A wire network of seven cells at flux 1/3 per square

· 1 2 · ·
3 4 5 6 7
3 4 5 6 ·
3 3 3 · ·

Equal digits mark the unit squares of one cell, and thin wires follow the cells' outlines. With f = 1/3 flux quanta per square, bound the lowest eigenvalue λ of (−i d/ds − a)², where a is the vector potential along a wire and junctions are Kirchhoff. In a superconductor, λ sets the Little–Parks shift of Tc.

Bounds are rounded outwards (lower ones down, upper ones up). Percentages come from the printed bounds.

From the picture's lower left corner, the junctions are at A(2, 4), B(1, 3), C(2, 3), D(3, 3), E(4, 3), F(4, 2), G(2, 1), H(3, 1). A ring of length P whose flux is δ from an integer costs at least (2πδ/P)². Share out each wire's kinetic energy among rings:

cells enclosed | wires | P | flux | level | share | share×level ≥
1 | AB AC BC | 4 | 1/3 | π²/36 | 1/2 | 0.1370
2 | AC AD CD | 4 | 1/3 | π²/36 | 1/2 | 0.1370
3 | BG BH GH | 12 | 5/3 | π²/324 | 1/2 | 0.0152
6 | DE DH EF FH | 6 | 2/3 | π²/81 | 1/2 | 0.0609
7 | EF EF′ | 4 | 1/3 | π²/36 | 1/2 | 0.1370
3, 4 | BC BH CG GH | 12 | 7/3 | π²/324 | 1/2 | 0.0152
1, 2, 4 | AB AD BG CD CG | 10 | 4/3 | π²/225 | 1/2 | 0.0219

No wire's shares may exceed 1 in all, and each wire collects share×level from every ring through it. The phase θ is for later.

wire | cells beside it | ℓ | θ = 2πf∫x dy | share used | cost per probability
AB | 1 | 2 | −2π/3 | 1 | 0.1370 + 0.0219 = 0.1589
AC | 1, 2 | 1 | −4π/3 | 1 | 0.1370 + 0.1370 = 0.2740
AD | 2 | 2 | −2π | 1 | 0.1370 + 0.0219 = 0.1589
BC | 1, 4 | 1 | 0 | 1 | 0.1370 + 0.0152 = 0.1522
BG | 3, 4 | 3 | −4π/3 | 1 | 0.0152 + 0.0219 = 0.0371
BH | 3 | 8 | 2π | 1 | 0.0152 + 0.0152 = 0.0304
CD | 2, 5 | 1 | 0 | 1 | 0.1370 + 0.0219 = 0.1589
CG | 4, 5 | 2 | −8π/3 | 1 | 0.0152 + 0.0219 = 0.0371
DE | 6 | 1 | 0 | 1/2 | 0.0609
DH | 5, 6 | 2 | −4π | 1/2 | 0.0609
EF | 6, 7 | 1 | −8π/3 | 1 | 0.0609 + 0.1370 = 0.1979
EF′ | 7 | 3 | −10π/3 | 1/2 | 0.1370
FH | 6 | 2 | −8π/3 | 1/2 | 0.0609
GH | 3, 5 | 1 | 0 | 1 | 0.0152 + 0.0152 = 0.0304

The cheapest wire bounds the whole, so λ ≥ 0.0304, set by BH and GH. From above, London's trial state has constant modulus. If its phase winds (0, 0, 1, 1, 1, 1, 0) times around the cells, its loop currents 2πj obey Kirchhoff's equations, with lengths as resistances and winding − flux as the source:

4j₁ − j₂ − j₄ = −1/3
−j₁ + 4j₂ − j₅ = −1/3
12j₃ − 3j₄ − j₅ = 1 − 5/3
−j₁ − 3j₃ + 6j₄ − 2j₅ = 1 − 2/3
−j₂ − j₃ − 2j₄ + 6j₅ − 2j₆ = 1 − 2/3
−2j₅ + 6j₆ − j₇ = 1 − 2/3
−j₆ + 4j₇ = −1/3

Thus j ≈ (−0.0944, −0.0889, −0.0384, 0.0447, 0.0721, 0.0685, −0.0662), and Σj×(right side) ≈ 0.1705. Times 4π², over the total length 30, this gives λ ≤ 0.2244. The windings (0, 0, 2, 1, 1, 1, 0) give the next-lowest value, 0.2631.

Solving on each wire gives an exact count. The levels below k² number Σ⌊kℓ/π⌋ plus the negative pivots of the Hermitian matrix with diagonal Σ cot kℓ and off-diagonals −Σexp(iθ)/sin kℓ.

Here every kℓ is below π, so only the pivots count.

k | pivots, A to H | count
0.3184 | 5.74, 3.12, 6.08, 7.21, 5.36, 3.64, 4.02, 0.0049 | 0
0.3185 | 5.74, 3.12, 6.08, 7.21, 5.36, 3.64, 4.02, −0.0045 | 1

The count gives 0.101378 ≤ λ ≤ 0.101443. The rings reach 30% of that upper bound, and London's exceeds it by 121%.

The three methods at this and other fields:

flux f | rings' bound, best shares | λ | London's bound | windings
1/16 | 0.0299 | 0.0565 to 0.0566 | 0.0666 | (0, 0, 1, 0, 0, 0, 0)
1/8 | 0.0385 | 0.0850 to 0.0851 | 0.132 | (0, 0, 1, 0, 0, 0, 0)
3/16 | 0.0451 | 0.0857 to 0.0858 | 0.148 | (0, 0, 1, 0, 1, 0, 0)
1/4 | 0.0499 | 0.0958 to 0.0959 | 0.188 | (0, 0, 1, 1, 0, 1, 0)
1/3 | 0.0304 | 0.101378 to 0.101443 | 0.225 | (0, 0, 1, 1, 1, 1, 0)
3/8 | 0.0385 | 0.0908 to 0.0909 | 0.207 | (0, 0, 2, 1, 1, 1, 0)
1/2 | 0.0685 | 0.107 to 0.108 | 0.250 | (0, 1, 3, 1, 1, 1, 0)